Two-electron density-matrix bounds for NaSiH₂ with Si–H at 2.6 Å, (5e, 5o)

The model geometry is Cs, with these bond lengths in Å: Na–Si 2.71; each Si–H 1.52. Angles: H1–Si–H2 101°, H1–Si–Na 124°. From there Si–H1 and Si–H2 are set to 2.6 Å, the pieces moving rigidly. H is the Coulomb Hamiltonian of 5 electrons in the 5 natural orbitals of a ²A′ CASSCF/def2-SVP solution, with 11 inner orbitals (9 a′, 2 a″) kept full. This finite model is defined by its integrals in double precision, and its lower bounds say nothing about the continuum.

Orbitals (Cs labels; main atomic weights):
1 (a′): σ(Na–Si, Si–H); H 1s 51%, Si 3p 43%
2 (a″): σ(Si–H); H 1s 59%, Si 3p 39%
3 (a′): Si 3p
4 (a′): σ*(Si–H); H 1s 46%, Si 3p 43%
5 (a″): σ*(Si–H); Si 3p 58%, H 1s 40%

The determinant Φ with occupations |22100⟩ and unpaired spins up lies at −451.5223 hartree. E is H's lowest doublet eigenvalue, in millihartree (mEh) from there, and −E will be called the correlation energy. How closely does each positivity condition bound E, and what does it forbid?

Energy bounds are rounded outwards (lower ones down, upper ones up). The gaps and percentages that follow come from the printed numbers, and are rounded down where marked ≥.

⟨H⟩ is linear in the one- and two-electron density matrices (the moments), so its minimum under conditions that every state obeys is a lower bound, here certified in interval arithmetic. The minimizing moments are called the optimum. With annihilators a, occupations n = a†a and their total N, ⟨B†B⟩ ≥ 0 for any linear combination B of monomials aa (D), a†a† (Q) or a†a (G). For aaa (T1) or a†aa (T2), the three-electron terms cancel in ⟨B†B + BB†⟩ ≥ 0. With S_z = S = 1/2, the sum rules are ⟨X(N↑ − 3)⟩ = ⟨X(N↓ − 2)⟩ = ⟨XS₊⟩ = 0 for X = 1 or a†a. They fix 3 ↑↑, 6 ↑↓ and 1 ↓↓ electron pairs, and 1, 6 and 3 hole pairs. The 249 distinct moments fill blocks of these sizes.
operators | A′ | A″
D, Q, ΔS_z = 0 | 13 | 12
D, Q, ΔS_z = ±1 | 4 | 6
G, ΔS_z = 0 | 26 | 24
G, ΔS_z = ±1 | 13 | 12
T1, ΔS_z = ±1/2 | 24 | 26
T1, ΔS_z = ±3/2 | 4 | 6
T2, ΔS_z = ±1/2 | 87 | 88
T2, ΔS_z = ±3/2 | 24 | 26

H couples Φ by V = 132 mEh to a function with occupations |11111⟩ that lies Δ = 523 above it, so those two alone reach about Δ/2 − √(V² + Δ²/4) = −31. Full CI (39 ²A′ functions) gives a state Ψ with the leading weights |22100⟩ 0.733, |11111⟩ 0.096, |02120⟩ 0.043, |20102⟩ 0.033, |12110⟩ 0.024, |20120⟩ 0.021 and occupations 1.740, 1.738, 1.000, 0.286, 0.235. Ψ proves E ≤ −104.7391 and is numerically exact, so a lower bound's gap to that is its own slack. Among cheaper upper bounds, CISD (24 functions) gives −93.2 and CISDT (36 functions) gives −95.7, with excitations counted by orbital occupations.

In the ladder, Pauli caps each spin orbital at one electron. An eigenvalue is the least value of a condition's mean square over B with coefficients of norm 1, and the last column has those below −10⁻⁵ of the next two conditions, at each optimum.
conditions | E ≥ | gap | gap over −E | seconds | eigenvalues
D | −893 | 788.2609 | 753% | 0.07 | Q −1.5, G −3.8
D+Pauli | −678 | 573.2609 | 547% | 0.07 | Q −0.99, G −2.6
DQ | −141.3 | 36.5609 | 35% | 0.1 | G −0.61, T1 −0.29
DG | −107.55 | 2.8109 | 2.7% | 0.1 | Q −0.041, T1 −0.042
DQG | −106.93 | 2.1909 | 2.1% | 0.1 | T1 −0.026, T2 −0.034
DQG+T1 | −105.021 | 0.2819 | 0.27% | 0.3 | T2 −0.0031
DQG+T2 | −104.7667 | 0.0276 | 0.026% | 0.9 | T1 −0.00005
DQG+T1+T2 | −104.7603 | 0.0212 | 0.020% | 1.1 | –

D alone lets orbital 2 [σ(Si–H)] hold 2.18 electrons, and Pauli closes 27% of the D gap.

The D+Pauli optimum violates Q, for example on orbitals 1 [σ(Na–Si, Si–H)] and 2 [σ(Si–H)]. Take B₁ = a†₂↑a†₂↓ and B₂ = a†₁↑a†₁↓.
rounded mean of | Ψ | D+Pauli
B₁†B₁ = (1−n₂↑)(1−n₂↓) = 1 − n₂↑ − n₂↓ + n₂↑n₂↓ | 0.071 | 0.339
B₂†B₂ = (1−n₁↑)(1−n₁↓) = 1 − n₁↑ − n₁↓ + n₁↑n₁↓ | 0.067 | 0.279
B₁†B₂ = a₂↓a₂↑a†₁↑a†₁↓ = a†₁↑a†₁↓a₂↓a₂↑ | 0.047 | −1.048
In the last column the cross term's size exceeds the Cauchy–Schwarz limit √(0.339×0.279) = 0.308. For B = B₁ + B₂, ⟨B†B⟩ = 0.339 + 0.279 − 2×1.048 = −1.478, against 0.232 in Ψ. In all, Q closes 94% of the D+Pauli gap. Imposing this 2×2 block alone gives E ≥ −605, or 14% of the gain from Q. All of Q on these 2 orbitals gives E ≥ −541, or 26% of that gain.

The DQ optimum violates G, for example on orbitals 1 [σ(Na–Si, Si–H)], 2 [σ(Si–H)] and 4, 5 [σ*(Si–H)]. Take B₁ = a†₄↓a₁↓, B₂ = a†₅↑a₂↑ and B₃ = a†₂↓a₅↓.
rounded mean of | Ψ | DQ
B₁†B₁ = n₁↓(1−n₄↓) = n₁↓ − n₁↓n₄↓ | 0.811 | 0.839
B₂†B₂ = n₂↑(1−n₅↑) = n₂↑ − n₂↑n₅↑ | 0.825 | 0.836
B₃†B₃ = (1−n₂↓)n₅↓ = n₅↓ − n₂↓n₅↓ | 0.073 | 0.148
B₁†B₂ = a†₁↓a₄↓a†₅↑a₂↑ = −a†₁↓a†₅↑a₄↓a₂↑ | −0.010 | −0.004
B₁†B₃ = a†₁↓a₄↓a†₂↓a₅↓ = a†₁↓a†₂↓a₅↓a₄↓ | 0.018 | −0.336
B₂†B₃ = a†₂↑a₅↑a†₂↓a₅↓ = a†₂↑a†₂↓a₅↓a₅↑ | −0.188 | −0.363
For B = B₁ + B₂ + 2B₃, the last column gives ⟨B†B⟩ = 0.839 + 0.836 + 4×0.148 − 2×0.004 − 4×0.336 − 4×0.363 = −0.537, against 1.228 in Ψ. In all, G closes 94% of the DQ gap. Imposing this 3×3 block alone gives E ≥ −137.8, or 10% of the gain from G. All of G on these 4 orbitals gives E ≥ −110.38, or 90% of that gain.

The DG optimum violates Q, for example on orbitals 1 [σ(Na–Si, Si–H)], 2 [σ(Si–H)] and 4, 5 [σ*(Si–H)]. Take B₁ = a†₂↑a†₅↑ and B₂ = a†₁↑a†₄↑.
rounded mean of | Ψ | DG
B₁†B₁ = (1−n₂↑)(1−n₅↑) = 1 − n₂↑ − n₅↑ + n₂↑n₅↑ | 0.048 | 0.027
B₂†B₂ = (1−n₁↑)(1−n₄↑) = 1 − n₁↑ − n₄↑ + n₁↑n₄↑ | 0.034 | 0.019
B₁†B₂ = a₅↑a₂↑a†₁↑a†₄↑ = a†₁↑a†₄↑a₅↑a₂↑ | −0.039 | −0.039
In the last column the cross term's size exceeds the Cauchy–Schwarz limit √(0.027×0.019) = 0.023. For B = B₁ + B₂, ⟨B†B⟩ = 0.027 + 0.019 − 2×0.039 = −0.032, against 0.004 in Ψ. In all, Q closes 22% of the DG gap. Imposing this 2×2 block alone gives E ≥ −107.51, or 6.5% of the gain from Q. All of Q on these 4 orbitals gives E ≥ −107.18, or 60% of that gain.

The DQG optimum violates T1, for example on orbitals 1 [σ(Na–Si, Si–H)], 2 [σ(Si–H)] and 5 [σ*(Si–H)]. Take B₁ = a₅↑a₁↓a₁↑ and B₂ = a₅↑a₂↓a₂↑ (braces are anticommutators).
rounded mean of | Ψ | DQG
{B₁†, B₁} = n₁↑n₁↓n₅↑ + (1−n₁↑)(1−n₁↓)(1−n₅↑) = 1 − n₁↑ − n₁↓ − n₅↑ + n₁↑n₁↓ + n₁↑n₅↑ + n₁↓n₅↑ | 0.093 | 0.118
{B₂†, B₂} = n₂↑n₂↓n₅↑ + (1−n₂↑)(1−n₂↓)(1−n₅↑) | 0.030 | 0.009
{B₁†, B₂} = [n₅↑ + (1−n₅↑)]a†₁↑a†₁↓a₂↓a₂↑ = a†₁↑a†₁↓a₂↓a₂↑ | 0.047 | 0.050
In the last column the cross term's size exceeds the Cauchy–Schwarz limit √(0.118×0.009) = 0.033. For B = B₁ − 2B₂, ⟨B†B + BB†⟩ = 0.118 + 4×0.009 − 4×0.050 = −0.046, against 0.025 in Ψ. In all, T1 closes 87% of the DQG gap. Imposing this 2×2 block alone gives E ≥ −106.86, or 3.7% of the gain from T1. All of T1 on these 3 orbitals gives E ≥ −106.78, or 7.9% of that gain.

The DQG optimum violates T2, for example on orbitals 1 [σ(Na–Si, Si–H)], 2 [σ(Si–H)] and 5 [σ*(Si–H)]. Take B₁ = a†₂↓a₅↑a₁↑ and B₂ = a†₁↓a₅↑a₂↑.
rounded mean of | Ψ | DQG
{B₁†, B₁} = n₁↑(1−n₂↓)n₅↑ + (1−n₁↑)n₂↓(1−n₅↑) = n₂↓ − n₁↑n₂↓ + n₁↑n₅↑ − n₂↓n₅↑ | 0.097 | 0.130
{B₂†, B₂} = (1−n₁↓)n₂↑n₅↑ + n₁↓(1−n₂↑)(1−n₅↑) | 0.032 | 0.012
{B₁†, B₂} = −[n₅↑ + (1−n₅↑)]a†₁↑a†₁↓a₂↓a₂↑ = −a†₁↑a†₁↓a₂↓a₂↑ | −0.047 | −0.050
In the last column the cross term's size exceeds the Cauchy–Schwarz limit √(0.130×0.012) = 0.039. For B = B₁ + 2B₂, ⟨B†B + BB†⟩ = 0.130 + 4×0.012 − 4×0.050 = −0.022, against 0.037 in Ψ. In all, T2 closes 99% of the DQG gap. Imposing this 2×2 block alone gives E ≥ −106.91, or 0.9% of the gain from T2. All of T2 on these 3 orbitals gives E ≥ −106.700, or 11% of that gain.

The DQG+T1 optimum violates T2, for example on orbitals 1 [σ(Na–Si, Si–H)], 2 [σ(Si–H)], 3 [Si 3p] and 4, 5 [σ*(Si–H)]. Take B₁ = a†₁↑a₅↓a₃↓, B₂ = a†₂↑a₄↓a₃↓, B₃ = a†₄↑a₃↓a₂↓ and B₄ = a†₅↑a₃↓a₁↓.
rounded mean of | Ψ | DQG+T1
{B₁†, B₁} = (1−n₁↑)n₃↓n₅↓ + n₁↑(1−n₃↓)(1−n₅↓) = n₁↑ − n₁↑n₃↓ − n₁↑n₅↓ + n₃↓n₅↓ | 0.7852 | 0.7796
{B₂†, B₂} = (1−n₂↑)n₃↓n₄↓ + n₂↑(1−n₃↓)(1−n₄↓) | 0.7689 | 0.7634
{B₃†, B₃} = n₂↓n₃↓(1−n₄↑) + (1−n₂↓)(1−n₃↓)n₄↑ | 0.0551 | 0.0466
{B₄†, B₄} = n₁↓n₃↓(1−n₅↑) + (1−n₁↓)(1−n₃↓)n₅↑ | 0.0461 | 0.0408
{B₁†, B₂} = −[n₃↓ + (1−n₃↓)]a†₂↑a†₅↓a₄↓a₁↑ = −a†₂↑a†₅↓a₄↓a₁↑ | 0.0343 | 0.0349
{B₁†, B₃} = [n₃↓ + (1−n₃↓)]a†₄↑a†₅↓a₂↓a₁↑ = a†₄↑a†₅↓a₂↓a₁↑ | −0.1400 | −0.1355
{B₁†, B₄} = [n₃↓ + (1−n₃↓)]a†₅↑a†₅↓a₁↓a₁↑ = a†₅↑a†₅↓a₁↓a₁↑ | −0.0938 | −0.0911
{B₂†, B₃} = [n₃↓ + (1−n₃↓)]a†₄↑a†₄↓a₂↓a₂↑ = a†₄↑a†₄↓a₂↓a₂↑ | −0.1347 | −0.1307
{B₂†, B₄} = [n₃↓ + (1−n₃↓)]a†₄↓a†₅↑a₂↑a₁↓ = a†₄↓a†₅↑a₂↑a₁↓ | −0.1485 | −0.1439
{B₃†, B₄} = −[n₃↓ + (1−n₃↓)]a†₂↓a†₅↑a₄↑a₁↓ = −a†₂↓a†₅↑a₄↑a₁↓ | 0.0355 | 0.0343
For B = 3B₁ + 4B₂ + 12B₃ + 10B₄, the last column gives ⟨B†B + BB†⟩ = 9×0.7796 + 16×0.7634 + 144×0.0466 + 100×0.0408 + 24×0.0349 − 72×0.1355 − 60×0.0911 − 96×0.1307 − 80×0.1439 + 240×0.0343 = −0.1904, against 0.7376 in Ψ. In all, T2 closes 92% of the DQG+T1 gap. Imposing this 4×4 block alone gains next to nothing.

The optima's moments, here and above, are uncertified. In this selection, n with no arrow counts both spins, and S is an orbital's spin.
rounded mean of | Ψ | DQG+T1+T2 | DQG+T1 | DQG | DQ
n₁ | 1.740 | 1.740 | 1.739 | 1.720 | 1.689
n₂ | 1.738 | 1.738 | 1.738 | 1.738 | 1.688
n₃ | 1.000 | 1.000 | 1.000 | 1.000 | 0.998
n₄ | 0.286 | 0.286 | 0.286 | 0.293 | 0.313
n₅ | 0.235 | 0.235 | 0.237 | 0.250 | 0.312
a†₄↑a†₄↓a₁↓a₁↑ | −0.205 | −0.205 | −0.208 | −0.241 | −0.358
a†₅↑a†₅↓a₂↓a₂↑ | −0.188 | −0.188 | −0.192 | −0.220 | −0.363
a†₄↑a†₄↓a₂↓a₂↑ | −0.135 | −0.134 | −0.131 | −0.119 | −0.007
S₄·S₅ | −0.072 | −0.072 | −0.076 | −0.066 | 0.004
S₁·S₂ | −0.072 | −0.072 | −0.076 | −0.063 | 0.006

So −104.7603 ≤ E ≤ −104.7391. CISD provably holds at least 93.2/106.93 ≥ 87.1% of the correlation energy by DQG, and 93.2/104.7603 ≥ 88.9% by DQG+T1+T2.